An electron around a charged core in a ring with a magnetic field: local-energy bounds

In effective atomic units, H = ½(−i∇ + A)² − 1/r acts in the 2D continuum region 1 < r < 4, with ψ = 0 on both walls. The vector potential A_φ = 0.125r describes a uniform field B = 0.25. States go as e^(imφ). Bound E, the lowest level with m = −2, from both sides. Levels are counted within that sector.

Bounds, including intermediate ones, are rounded outwards (lower ones down, upper ones up). Gaps and shortfalls come from the printed numbers.

Here ½(m/r + A_φ)² = 2/r² − 0.25 + 0.0078125r². Since −1/r − 0.25 + 0.0078125r² ≥ −1.25, and the lowest level without it is at least 0.8844, E ≥ −0.3656. The terms −0.25 + 0.0078125r² are at least −31/128. Removing the walls at r = 1 and 4 lowers every level, to the Coulomb level n = 2 + 1/2 = 5/2, so E ≥ −1²/(2·2.5²) − 31/128 ≥ −0.3222. A share 0.3 of the kinetic energy holds −1/r above its level n = 5/2, −0.08/0.3. The other 0.7 sees the empty cavity, whose lowest level exceeds 0.8844, so E ≥ 0.7·0.8844 − 0.08/0.3 − 31/128 ≥ 0.1102.

Put r = 1 + 3x and write the radial function as f(x). On 0 < x < 1,
  Hf = [−(64 + 384x + 576x²)f″ − (192 + 576x)f′ + (873 − 5076x − 2106x² + 972x³ + 729x⁴)f]/(1152 + 6912x + 10368x²).
The boundary conditions are f(0) = 0 and f(1) = 0. If f > 0 inside, E lies between the extremes of the local energy e = Hf/f (Barta). For e to stay finite, f needs f″(0) = −3f′(0) and f″(1) = −(3/4)f′(1).

For f = a₀ + a₁x + a₂x² + a₃x³ + a₄x⁴ that means a₀ = 0, 3a₁ + 2a₂ = 0, a₀ + a₁ + a₂ + a₃ + a₄ = 0 and 3a₁ + 14a₂ + 33a₃ + 60a₄ = 0, so f = 18x − 27x² + 8x³ + x⁴ = x(1 − x)(18 − 9x − x²). Then e = (11126 − 14387x + 5373x² + 13842x³ + 2160x⁴ − 2511x⁵ − 243x⁶)/(6912 + 38016x + 41088x² − 33408x³ − 3456x⁴), which is least near x = 0.64 and greatest at x = 0, so 0.20 ≤ E ≤ 1.61.

Degree 5 allows:
  f = x(1 − x)(10 − 5x + 15x² − 12x³) = 10x − 15x² + 20x³ − 27x⁴ + 12x⁵,
  f′ = 10 − 30x + 60x² − 108x³ + 60x⁴,
  f″ = −30 + 120x − 324x² + 240x³,
  (1152 + 6912x + 10368x²)·Hf = 12570x − 66159x² + 98652x³ + 61371x⁴ − 74682x⁵ + 4455x⁶ − 36936x⁷ − 8019x⁸ + 8748x⁹,
  e = (4190 − 17863x + 15021x² + 35478x³ + 10584x⁴ + 12069x⁵ − 243x⁶ − 2916x⁷)/(3840 + 21120x + 28800x² + 12672x³ + 24192x⁴ − 41472x⁵).
Expand both polynomials in x^j(1 − x)^(7 − j):
j | numerator | denominator | ratio
0 | 4190 | 3840 | 1.09
1 | 11467 | 48000 | 0.24
2 | −4167 | 236160 | −0.02
3 | −10712 | 607872 | −0.02
4 | 92096 | 919680 | 0.10
5 | 226944 | 792576 | 0.29
6 | 194816 | 337920 | 0.58
7 | 56320 | 49152 | 1.15
The denominators are positive, so f has no other zero and e is a weighted mean of the ratios. Rows 2 and 7 prove −0.02 ≤ E ≤ 1.15.

Degree 10 does better:
  f = x(1 − x)(14 − 7x + 53x² − 209x³ + 439x⁴ − 594x⁵ + 499x⁶ − 233x⁷ + 46x⁸) = 14x − 21x² + 60x³ − 262x⁴ + 648x⁵ − 1033x⁶ + 1093x⁷ − 732x⁸ + 279x⁹ − 46x¹⁰,
  f′ = 14 − 42x + 180x² − 1048x³ + 3240x⁴ − 6198x⁵ + 7651x⁶ − 5856x⁷ + 2511x⁸ − 460x⁹,
  f″ = −42 + 360x − 3144x² + 12960x³ − 30990x⁴ + 45906x⁵ − 40992x⁶ + 20088x⁷ − 4140x⁸,
  (1152 + 6912x + 10368x²)·Hf = 5310x − 12597x² + 397524x³ − 1676220x⁴ + 2580042x⁵ + 1350606x⁶ − 10647099x⁷ + 15480756x⁸ − 10213287x⁹ + 3044169x¹⁰ − 268785x¹¹ − 165564x¹² + 158679x¹³ − 33534x¹⁴,
  e = (1770 − 2429x + 130079x² − 428661x³ + 431353x⁴ + 881555x⁵ − 2667478x⁶ + 2492774x⁷ − 911655x⁸ + 103068x⁹ + 13473x¹⁰ − 41715x¹¹ + 11178x¹²)/(5376 + 29568x + 52608x² + 17664x³ − 129792x⁴ + 61056x⁵ + 340224x⁶ − 992640x⁷ + 1205376x⁸ − 699264x⁹ + 158976x¹⁰).
Expand both polynomials in x^j(1 − x)^(12 − j):
j | numerator | denominator | ratio
0 | 1770 | 5376 | 0.329
1 | 18811 | 94080 | 0.200
2 | 220180 | 732672 | 0.301
3 | 1127934 | 3352704 | 0.336
4 | 2902324 | 9936384 | 0.292
5 | 5110333 | 19986816 | 0.256
6 | 7403639 | 28292736 | 0.262
7 | 8204593 | 28463616 | 0.288
8 | 5969064 | 20088960 | 0.297
9 | 2635392 | 9727104 | 0.271
10 | 763840 | 3102720 | 0.246
11 | 165888 | 583680 | 0.284
12 | 13312 | 49152 | 0.271
Rows 1 and 3, rounded outwards, prove 0.199 ≤ E ≤ 0.337. Subdivision sharpens that to 0.269 ≤ E ≤ 0.330, with e least near x = 0.84.

The next level in the sector is Δ ≈ 1.69 higher. Polynomials fitted to flatten e about a numerical solution's energy, checked exactly, give:
degree | lower | upper | gap/Δ | seconds
6 | 0.04 | 0.59 | 0.33 | 0.009
8 | 0.22 | 0.35 | 0.077 | 0.01
10 | 0.268 | 0.291 | 0.014 | 0.01
12 | 0.2770 | 0.2810 | 0.0024 | 0.02
15 | 0.27880 | 0.27907 | 1.6e-4 | 0.02
18 | 0.278925 | 0.278941 | 9.5e-6 | 0.03
22 | 0.27893258 | 0.27893290 | 1.9e-7 | 0.05

At E ≈ 0.2789 the eigenfunction's series begins x − 1.5x² + 4.44x³ − 22.3x⁴ + 82.1x⁵, and f/14 begins x − 1.5x² + 4.29x³ − 18.7x⁴ + 46.3x⁵. The printed f of degree 10 has ⟨r⟩ ≈ 2.527, against 2.530 for the eigenfunction (both uncertified). Its bounds are 0.036 Δ apart, while its mean energy is only 7.5e-6 Δ above E (from unrounded values). The comparison bounds fall short of the best upper bound by 0.38 Δ (potential's minimum), 0.36 Δ (free atom) and 0.10 Δ (shared kinetic energy).

Local-energy bounds on the same level with ∂ψ/∂r = −σψ at r = 4:
σ | lower | upper
0 | −0.1902 | −0.1901
0.2 | −0.1211 | −0.1210
2 | 0.1265 | 0.1266
∞ (ψ = 0) | 0.2789 | 0.2790
The level crosses zero between σ = 0.2 and 2.